A particle in a convex octagon

The vertices are A(1, 0), B(9, 0), C(10, 5), D(7, 9), E(6, 9), F(2, 8), G(0, 6) and H(0, 2). Bound the lowest eigenvalue λ of the continuum −∇² with hard walls.

Bounds are rounded outwards (lower ones down, upper ones up), and mean energies are rounded up. Gaps and errors come from the printed bounds.

Each side has a linear function d that vanishes on it, and a point's distance from it is d/|∇d|.

side | function | length | value at (5, 4) | length/distance
AB | d₁ = y | 8 | 4 | 2
BC | d₂ = y + 45 − 5x | √26 | 24 | 13/12
CD | d₃ = 55 − 4x − 3y | 5 | 23 | 25/23
DE | d₄ = 9 − y | 1 | 5 | 1/5
EF | d₅ = x + 30 − 4y | √17 | 19 | 17/19
FG | d₆ = x + 6 − y | 2√2 | 7 | 4/7
GH | d₇ = x | 4 | 5 | 4/5
HA | d₈ = 2x + y − 2 | √5 | 12 | 5/12

The area is S = 74.5, the perimeter P = 32.287, and the last column adds up to Q = 7.0531. As 19d₁ + d₃ + 4d₅ = 175, the inradius is R ≤ 175/(19 + 5 + 4√17) ≤ 4.322. With j = 2.4048255… the first zero of J₀, the classical inequalities for convex regions give:

name | inequality | bound
Hersch | λ ≥ (π/2R)² | 0.1320
Makai | λ ≥ (πP/4S)² | 0.1158
Faber–Krahn | λ ≥ πj²/S | 0.2438
Pólya–Szegő | λ ≤ j²Q/2S | 0.2738
Pólya | λ ≤ (πP/2S)² | 0.4635

Next, |∇ψ|² = (∂yψ)² + (∂xψ)². The longest chords in these directions are 9×(0, 1) (between E and (6, 0)) and 10×(1, 0) (between C and (0, 5)). On a chord t×v, the squared derivative along v costs at least π²/t², so λ ≥ π²(1/81 + 1/100) ≥ 0.2205.

Barta's bound is the infimum of −∇²φ/φ for a positive φ. With φ = d₁^0.85 d₂^0.6 d₃^0.45 d₄^0.05 d₅^0.75 d₆^0.05 d₇^0.7 d₈^0.2 that ratio is

0.1275/d₁² + 6.24/d₂² + 6.1875/d₃² + 0.0475/d₄² + 3.1875/d₅² + 0.095/d₆² + 0.21/d₇² + 0.8/d₈² − 1.02/(d₁d₂) + 2.295/(d₁d₃) + 0.085/(d₁d₄) + 5.1/(d₁d₅) + 0.085/(d₁d₆) − 0.34/(d₁d₈) − 9.18/(d₂d₃) + 0.06/(d₂d₄) + 8.1/(d₂d₅) + 0.36/(d₂d₆) + 4.2/(d₂d₇) + 2.16/(d₂d₈) − 0.135/(d₃d₄) − 5.4/(d₃d₅) + 0.045/(d₃d₆) + 2.52/(d₃d₇) + 1.98/(d₃d₈) − 0.3/(d₄d₅) − 0.005/(d₄d₆) + 0.02/(d₄d₈) − 0.375/(d₅d₆) − 1.05/(d₅d₇) + 0.6/(d₅d₈) − 0.07/(d₆d₇) − 0.02/(d₆d₈) − 0.56/(d₇d₈).

Exact Bernstein coefficients on 14 triangles show it to be at least 0.173. At (4.6, 4.4), where d = (4.4, 26.4, 23.4, 4.6, 17, 6.2, 4.6, 11.6), it is 0.1737. This bound is below Faber–Krahn's.

Crouzeix–Raviart elements prove λ₂ ≥ 0.594, so Temple's bound is mean − variance/(0.594 − mean). The trial states are d₁d₂d₃d₄d₅d₆d₇d₈ times a polynomial. The mean energy and variance below belong to the polynomial that is best for Temple, and Rayleigh's upper bound has its own.

degree | terms | mean | variance | Temple | Rayleigh | gap/Rayleigh | time
0 | 1 | 0.38363 | 0.07384 | 0.0326 | 0.38363 | 92% | 9 ms
1 | 3 | 0.3264 | 0.0359 | 0.1922 | 0.3082 | 38% | 10 ms
2 | 6 | 0.3135 | 0.0328 | 0.1965 | 0.2816 | 30% | 10 ms
4 | 15 | 0.3171 | 0.0301 | 0.2083 | 0.2634 | 21% | 20 ms
6 | 28 | 0.3172 | 0.0280 | 0.2160 | 0.2573 | 16% | 40 ms
8 | 45 | 0.3145 | 0.02615 | 0.2209 | 0.2552 | 13% | 60 ms

Lehmann–Goerisch with 1106 quintic finite-element functions gives 0.2538145 ≤ λ ≤ 0.2538150. Measured from the latter, Temple's error at degree 8 is about 24 times Rayleigh's. At E, with 166.0°, ψ grows as r^1.08, but these polynomials as r².